Young-diagram inequalities for an SU(4) strip with three sites, one triangle and one square per cell

For each n ∈ ℤ, the sites aₙ, bₙ and cₙ have four states (colours), P swaps two sites, and

H = Σₙ [P(aₙ, bₙ) + P(aₙ, cₙ) + P(cₙ, bₙ₊₁) + P(aₙ, bₙ₊₁) + P(bₙ, cₙ₊₁) + P(cₙ, aₙ₊₂)].

Bound the ground-state energy per cell, e, in exact rationals.

Bounds are rounded outwards (lower ones down, upper ones up), but values after ≈ are rounded to the nearest. The gap and percentages come from the printed bounds.

Averaged over n, let x = ⟨P(aₙ, bₙ)⟩, y = ⟨P(aₙ, cₙ) + P(cₙ, bₙ₊₁)⟩/2, z = ⟨P(aₙ, bₙ₊₁)⟩ and u = ⟨P(bₙ, cₙ₊₁) + P(cₙ, aₙ₊₂)⟩/2, so that e = x + 2y + z + 2u. A block here is two groups of sites, with one coupling inside each and one between them. The sum P(A) of all swaps in a group equals Σ(column − row) over the boxes of its Young diagram, which has at most four rows and is written by row lengths. The swaps across are P(A; B) = P(A ∪ B) − P(A) − P(B), and α⊗β → γ gives the diagrams of A, B and A ∪ B. A block's lowest level, averaged over its images under the lattice's symmetries, is a linear inequality on the means, and a linear program combines these.

Single bonds give x ≥ −1, y ≥ −1, z ≥ −1 and u ≥ −1, so e ≥ −1 − 2 − 1 − 2 = −6. Such blocks of three or four gain nothing in x, y, z and u alone.

Blocks of five sites:
- P(a₁, c₁, a₂, c₃; b₂) is least for [211]⊗[1] → [2111], at −5 + 2 = −3, so x + y + z + u ≥ −3 (the last optimum had −4).
- P(b₁, a₂, b₃, a₄; c₂) is least for [211]⊗[1] → [2111], at −5 + 2 = −3, so y + u ≥ −3/2 (was −2).
Then e = (x + y + z + u) + (y + u) ≥ −3 − 3/2 = −9/2 = −4.5. An optimal point is x = −1/2, y = −1, z = −1, u = −1/2. Such blocks of six gain nothing in x, y, z and u alone.

Bring in the uncoupled p = ⟨P(aₙ, aₙ₊₁) + P(bₙ, bₙ₊₁)⟩/2 and q = ⟨P(aₙ, aₙ₊₂) + P(bₙ, bₙ₊₂)⟩/2, which must cancel in the end:
- P(a₁, c₁, a₂, c₃; b₂, a₃) is least for [211]⊗[2] → [2211], at −5 + 2 − 1 = −4, tied with [22]⊗[11] → [2211], [22]⊗[2] → [222] and [31]⊗[11] → [3111], so x + 2y + z + 2u + p + q ≥ −4.
- 2P(b₁, b₂; a₁) − P(b₁, b₂) is least for [11]⊗[1] → [111], at 2(−3 + 1) − (−1) = −3, tied with [2]⊗[1] → [21], so 2x + 2z − p ≥ −3.
- 2P(a₁, a₃; c₁) − P(a₁, a₃) is least for [11]⊗[1] → [111], at 2(−3 + 1) − (−1) = −3, tied with [2]⊗[1] → [21], so 2y + 2u − q ≥ −3.
Then e = (1/3)(x + 2y + z + 2u + p + q) + (1/3)(2x + 2z − p) + (2/3)(y + u) + (1/3)(2y + 2u − q) ≥ −4/3 − 1 − 1 − 1 = −13/3 ≈ −4.3333. An optimal point is x = −1/3, y = −1, z = −1, u = −1/2, p = 1/3, q = 0.

All two-group blocks of up to six among nine consecutive sites (ordered a₁, b₁, c₁, a₂, …), with 16 unknowns, give e ≥ −25/6 ≈ −4.1667 from 8 inequalities, a separate certificate that is not printed. The uncoupled p and q were picked with hindsight, by trying subsets of the means in this program's certificate.

From above, take products of antisymmetrized blocks. A swap is −1 inside one, and between blocks its mean is the chance of equal colours. Periods of 1, 2, 3 and 4 cells were searched.
- Single sites, repeated every cell: give colour 1 to a₁, colour 2 to b₁ and colour 3 to c₁. Then x = 0, y = 0, z = 0 and u = 0, so e ≤ 0.
- Pairs, repeated every two cells: antisymmetrize a₁b₂ in colours {1, 2} and a₂b₃ in colours {3, 4}; give colour 1 to c₂ and colour 3 to c₁. Then x = 0, y = 0, z = −1 and u = 0, so e ≤ −1.
- Up to four sites, repeated every three cells: antisymmetrize a₁c₁b₂ in colours {1, 2, 3}, a₂c₂b₃ in colours {2, 3, 4} and a₃c₃b₄ in colours {1, 3, 4}. Then x = 2/9, y = −1, z = −1 and u = 2/9, so e ≤ −7/3 ≈ −2.3333.

Numerically, weighted clusters of 8 sites certify e ≥ −4.889 (0.7 s for the best cluster tried), and a matrix-product state of bond dimension 32 certifies e ≤ −2.824 (21 s). The gap between the rational bounds −25/6 (from all two-group blocks) and −7/3 is 1.83, about 42% of the best upper bound's depth below the infinite-temperature energy of 1.5.

The matrix-product state has x = −0.409, y = −0.862, z = −0.780, u = 0.044, p = 0.104 and q = 0.174 (uncertified).

With coupling J on the u bonds, e = x + 2y + z + 2Ju. Leaving out the uncoupled pairs, the inequalities above give:

J | optimal x, y, z, u | e ≥
0 to 1/2 | −1, −1, −1, 0 | −4
1/2 to 1 | −1/2, −1, −1, −1/2 | −7/2 − J
1 to 4 | −1/2, −1/2, −1, −1 | −5/2 − 2J